Extended Bose–Hubbard model on the two-leg ladder at fixed chemical potential: moment bootstrap

Each site of the infinite two-leg ladder holds any number of bosons, n = b†b. A site has 2 leg bonds and 1 rung bond.
H = −Σ_leg (b_i†b_j + h.c.) − ¼ Σ_rung (b_i†b_j + h.c.) + ½ Σ_leg n_i n_j + (1/8) Σ_rung n_i n_j + (3/2) Σ n_i(n_i − 1).
Bound e, the lowest energy per site over all particle numbers.

Bounds and proved ranges are rounded outwards (lower ends down, upper ends up). Gaps come from the rounded bounds.

For a first lower bound, dropping (b_i − b_j)†(b_i − b_j) ≥ 0 and n_i n_j ≥ 0 from every bond leaves (3/2)n(n − 1) − (9/4)n on each site. For n = 0, 1, 2, … this convex function starts 0, −9/4, −3/2, 9/4, so e ≥ −9/4.

Trial states give the upper bounds −0.809 from a mean-field product with ⟨n⟩ = 0.70 and |⟨b⟩| = 0.79; −0.883 from a product of clusters of 4 sites; −0.865, −0.920, −0.928 and −0.929 from matrix-product states of bond dimension 2, 4, 8 and 12.

The bootstrap works with the moments of a large periodic lattice's ground state, which stays a ground state when averaged over the space group, complex conjugation and the global phase. Let 1 be a neighbour of site 0 across a leg bond and 2 be a neighbour across a rung bond, and average over the choices. Then
e = (3/2)⟨b†²b²⟩ − 2⟨b₀†b₁⟩ − ¼⟨b₀†b₂⟩ + ½⟨n₀n₁⟩ + (1/16)⟨n₀n₂⟩.
Minimizing this under constraints that the ground state obeys gives a lower bound. For any operators O, the matrix ⟨O†O′⟩ is positive (positivity), and ⟨[H, O]⟩ = 0 (stationarity). As no O can lower the energy, the matrix G(O, O′) = ½⟨O†[H, O′] + O′†[H, O]⟩ is positive too (stability). For example,
G(b, b) = −3⟨b†²b²⟩ + 2⟨b₀†b₁⟩ + ¼⟨b₀†b₂⟩ − ⟨n₀n₁⟩ − (1/8)⟨n₀n₂⟩
G(b†, b†) = (57/8)⟨n⟩ + 3⟨b†²b²⟩ − 2⟨b₀†b₁⟩ − ¼⟨b₀†b₂⟩ + ⟨n₀n₁⟩ + (1/8)⟨n₀n₂⟩
G(n, n) = 2⟨b₀†b₁⟩ + ¼⟨b₀†b₂⟩
G(b², b²) = −3⟨b†²b²⟩ − 6⟨b†³b³⟩ + 4⟨b₀†²b₀b₁⟩ + ½⟨b₀†²b₀b₂⟩ − 2⟨b₀†²b₁†b₀²b₁⟩ − ¼⟨b₀†²b₂†b₀²b₂⟩
G(b†b², b†b²) = −3⟨b†²b²⟩ − 9⟨b†³b³⟩ − 3⟨b†⁴b⁴⟩ + 4⟨b₀†²b₀b₁⟩ + ½⟨b₀†²b₀b₂⟩ − ⟨b₀†²b₁†b₀²b₁⟩ − (1/8)⟨b₀†²b₂†b₀²b₂⟩ + 2⟨b₀†³b₀²b₁⟩ + ¼⟨b₀†³b₀²b₂⟩ − ⟨b₀†³b₁†b₀³b₁⟩ − (1/8)⟨b₀†³b₂†b₀³b₂⟩
G(b†², b†²) = 6 + (105/2)⟨n⟩ + 39⟨b†²b²⟩ + 6⟨b†³b³⟩ − 8⟨b₀†b₁⟩ − ⟨b₀†b₂⟩ + 8⟨n₀n₁⟩ + ⟨n₀n₂⟩ − 4⟨b₀†²b₀b₁⟩ − ½⟨b₀†²b₀b₂⟩ + 2⟨b₀†²b₁†b₀²b₁⟩ + ¼⟨b₀†²b₂†b₀²b₂⟩
G(b, b†b²) = −3⟨b†²b²⟩ − 3⟨b†³b³⟩ + 2⟨b₀†²b₀b₁⟩ + ¼⟨b₀†²b₀b₂⟩ − ⟨b₀†²b₁†b₀²b₁⟩ − (1/8)⟨b₀†²b₂†b₀²b₂⟩

The first rung is positivity for the operators 1, b₀², b₀³, and b, b† and n on site 0 and its 3 neighbours. Later rungs add stationarity and stability, which grow with the moments in use, and these groups of operators with their adjoints (not counting any that the first rung has):
hops (6 operators): b_i†b_j, n_j on bonds at site 0
far (48 operators): b within seven steps
two-step (14 operators): b_i†b_k for two-step paths that contain site 0
cubics (32 operators): b_i, n_i b_i, n_i b_j, b_i†b_j² on the hops' bonds
pairs (13 operators): b_i², b_i b_j there
quartics (19 operators): b_i†²b_i², b_i†²b_i b_j, n_i n_j there
integers: ⟨O†(n₀ − m)(n₀ − m − 1)O′⟩ is positive, for m = 0…3 and O of degree 2 or less
Each dual certificate is checked in interval arithmetic. Its residual is controlled by a priori bounds ⟨b†ᵏbᵏ⟩ ≤ 1.8, 1.4, 1.6, 1.9, … for k = 1, 2, …, which follow from G(bᵏ, bᵏ) ≥ 0.

Each row keeps the earlier constraints. Where there was a choice, the first column shows the gap that each candidate would leave, and the best was taken. Gaps to −0.929 are relative to the size of the best trial state's hopping energy, which is 1.51.
gap if added | added | moments | largest matrix | e ≥ | gap | seconds (other candidates excluded)
– | first rung | 11 | 5 | −1.688 | 50% | 0.02
– | stationarity and stability | 25 | 5 | −1.688 | 50% | 0.02
hops 13%, far 50%, two-step 28%, cubics 13%, pairs 50%, quartics 50%, integers 50% | hops | 88 | 11 | −1.123 | 13% | 0.05
far 13%, two-step 9.6%, cubics 9.1%, pairs 11%, quartics 9.1%, integers 13% | cubics | 116 | 20 | −1.067 | 9.1% | 0.07
far 8.3%, two-step 7.0%, pairs 8.6%, quartics 8.1%, integers 8.6% | two-step | 130 | 25 | −1.035 | 7.0% | 0.09
far 5.3%, pairs 6.2%, quartics 4.8%, integers 5.7% | quartics | 507 | 44 | −1.002 | 4.8% | 0.5
far 3.0%, pairs 4.7%, integers 4.6% | far | 1406 | 44 | −0.975 | 3.0% | 5
pairs 2.9%, integers 2.9% | integers | 1412 | 44 | −0.973 | 2.9% | 5
– | pairs | 1412 | 44 | −0.972 | 2.8% | 5
The last rung has 128 stationarity equations. Its gap is 7.2% without stability, 4.6% without far, 4.6% without cubics, 4.6% without two-step, 4.5% without hops, 4.2% without quartics, 3.0% without stationarity, 2.9% without integers and 2.9% without pairs.

Some optimal moments of the first and last rungs follow. They are uncertified, and quantities at an optimum use their unrounded values. Extremizing a moment on the last rung, with the energy held below the best trial state's, proves a range for it. A dash marks a first-rung moment that isn't in e, or a range that wasn't calculated.
moment | first rung | last rung | proved range
⟨n⟩ | 1.00 | 0.74 | 0.65 to 0.84
⟨b†²b²⟩ | 0.00 | 0.21 | 0.13 to 0.31
⟨b₀†b₁⟩ | 1.00 | 0.69 | 0.59 to 0.77
⟨b₀†b₂⟩ | 1.000 | 0.615 | –
⟨n₀n₁⟩ | 1.000 | 0.423 | –
⟨b†³b³⟩ | – | 0.025 | –
At the last optimum, G(b, b†b²)² ≤ G(b, b) G(b†b², b†b²) reads 0.156² ≤ 0.408 × 0.433. The density is strictly between 0 and 1, which excludes a Mott insulator of integer filling. Maximizing e under the same constraints, with no trial state, gives e ≤ −0.200. In all, −0.972 ≤ e ≤ −0.929. Fitted to the last rung's moments, the operator A ≈ b₀ + 0.63n₀b₀ − 0.59 Σ_leg b_j − 0.18 Σ_rung b_j + 0.034n₀ Σ_leg b_j + 0.0023n₀ Σ_rung b_j + 0.047 Σ_leg n_j b_j − 0.018 Σ_rung n_j b_j has ⟨A†A⟩ = 0.0022 before rounding, against 0.74 for its first term alone, so its square is a nearly tight constraint.

With stationarity, stability, hops, cubics and two-step added, at other chemical potentials:
coefficient of Σ n | e ≥ | trial state's e | ⟨n⟩
3/2 | −0.183 | −0.134 | 0.18 to 0.48
3/4 | −0.532 | −0.452 | 0.35 to 0.71
−3/4 | −1.68 | −1.55 | 0.69 to 1.11
−3/2 | −2.47 | −2.32 | 0.88 to 1.30